The ground-state spin of Mn₁₆ as a tube of 4 stacked squares

Sites 1, 2, 3, 4, 13, 14, 15, 16 are Mn³⁺ (s = 2); sites 5…12 are Mn⁴⁺ (s = 3/2). H = Σ J Sᵢ·Sⱼ over 28 bonds (model values, cm⁻¹):
J = 60 on 1–5, 2–6, 3–7, 4–8, 9–13, 10–14, 11–15, 12–16
J = −20 on 5–6, 5–8, 5–9, 6–7, 6–10, 7–8, 7–11, 8–12, 9–10, 9–12, 10–11, 11–12
J = 4 on 1–2, 1–4, 2–3, 3–4, 13–14, 13–16, 14–15, 15–16
Without diagonalizing, which total spin from 0 to 28 has the least energy E(S)? M is the total Sᶻ.

Bounds are rounded outwards (lower ones down, upper ones up). Differences and the percentage come from the printed bounds.

Lieb–Mattis fails on the loop 1–2–6–5–1, with its 3 antiferromagnetic bonds. A best collinear state turns 5…12 down and frustrates 1–2, 1–4, 2–3, 3–4, 13–14, 13–16, 14–15, 15–16, for an energy −2108 + 2×128 = −1852 and |M| = 4. A matrix-product state certifies E(4) ≤ −2316.6. Any sector with a lower bound above that is out.

Split H − 87M into solvable pieces and their symmetry images, whose minima add up to a lower bound. S(A) sums the spins on the sites A, and a ⊗ b → c gives the sizes of two spins and of their sum. M′ is a piece's own M:
  58 S₁·S₅ − 87M′ is least at 2 ⊗ 3/2 → 1/2: 58×(−4.5) − 87×(1/2) = −304.5; likewise S₂·S₆, S₃·S₇, S₄·S₈, S₉·S₁₃, S₁₀·S₁₄, S₁₁·S₁₅ and S₁₂·S₁₆
  −20 S₅·S₆ is least at 3/2 ⊗ 3/2 → 3: 20×(−2.25) = −45; likewise S₅·S₈, S₆·S₇, S₇·S₈, S₉·S₁₀, S₉·S₁₂, S₁₀·S₁₁ and S₁₁·S₁₂
  −20 S₅·S₉ is least at 3/2 ⊗ 3/2 → 3: 20×(−2.25) = −45; likewise S₆·S₁₀, S₇·S₁₁ and S₈·S₁₂
  2 S₁·S(2,4,5) is least at 2 ⊗ 11/2 → 7/2: 2×(−13) = −26 [8 images]
Bonds in several pieces get their full J: 2×2 = 4 on 1–2; 58 + 2 = 60 on 1–5 (and bonds equivalent by symmetry). The pieces' fields total 87 on every site. The sum is −8×304.5 − 8×45 − 4×45 − 8×26 = −3184, so at M = S, E(S) ≥ −3184 + 87S. That reaches −2316.6 at S ≈ 9.97, and excludes S ≥ 10.

A moment bound minimizes ⟨H⟩ requiring only ⟨O†O⟩ ≥ 0 for spin polynomials O of a given degree (at degree 3, scalars and vectors on connected sites), and that S² acts as S(S+1) in the moments used. Optimality adds two facts about a sector's lowest state: ⟨[H, Sᵢ·Sⱼ×Sₖ]⟩ = 0, and ⟨[O, [H, O]]⟩ ≥ 0 for O = Σ c Sᵢ·Sⱼ. Certified bounds on E(S) (costs are for S = 4), with a dash where one wasn't run:
S | multiplets | degree 1 (16 moments, <0.1 s) ≥ | degree 2 (594, 0.8 s) ≥ | + optimality (594, 2 s) ≥ | + degree 3 (2853, 17 s) ≥ | trial ≤
0 | 3.6×10⁷ | −2852.4 | −2285.5 | – | – | –
1 | 1.0×10⁸ | −2905.2 | −2297.2 | – | – | –
2 | 1.6×10⁸ | −2939.0 | −2309.3 | – | – | –
3 | 2.0×10⁸ | −2968.3 | −2319.7 | −2319.2 | −2308.0 | −2302.7
4 | 2.3×10⁸ | −2973.1 | −2327.3 | −2326.7 | −2318.3 | −2316.6
5 | 2.3×10⁸ | −2935.6 | −2291.9 | −2289.6 | −2268.7 | −2261.1
6 | 2.2×10⁸ | −2890.6 | −2237.5 | – | – | –
7 | 2.0×10⁸ | −2838.1 | −2173.6 | – | – | –
8 | 1.7×10⁸ | −2778.1 | −2100.7 | – | – | –
9 | 1.3×10⁸ | −2710.6 | −2019.3 | – | – | –
10 | 1.0×10⁸ | −2635.6 | −1929.5 | – | – | –
The spins not listed are already excluded.

Degree 1 removes none; degree 2 removes S = 0, 1, 2 and 5 to 9; optimality removes none; degree 3 removes S = 3. E(4) is enclosed to 1.7 cm⁻¹ (0.073% of 2316.6). So the ground state has S = 4, as the collinear state suggests. The lowest level of another spin lies between −2309.3 + 2316.6 = 7.3 and −2302.7 + 2318.3 = 15.6 cm⁻¹ higher.

Uncertified mean ⟨Sᶻᵢ⟩ at M = S = 4 in the last relaxation (trial state in brackets): 1.45 (1.46) on {1,2,3,4,13,14,15,16}, −0.95 (−0.96) on {5…12}.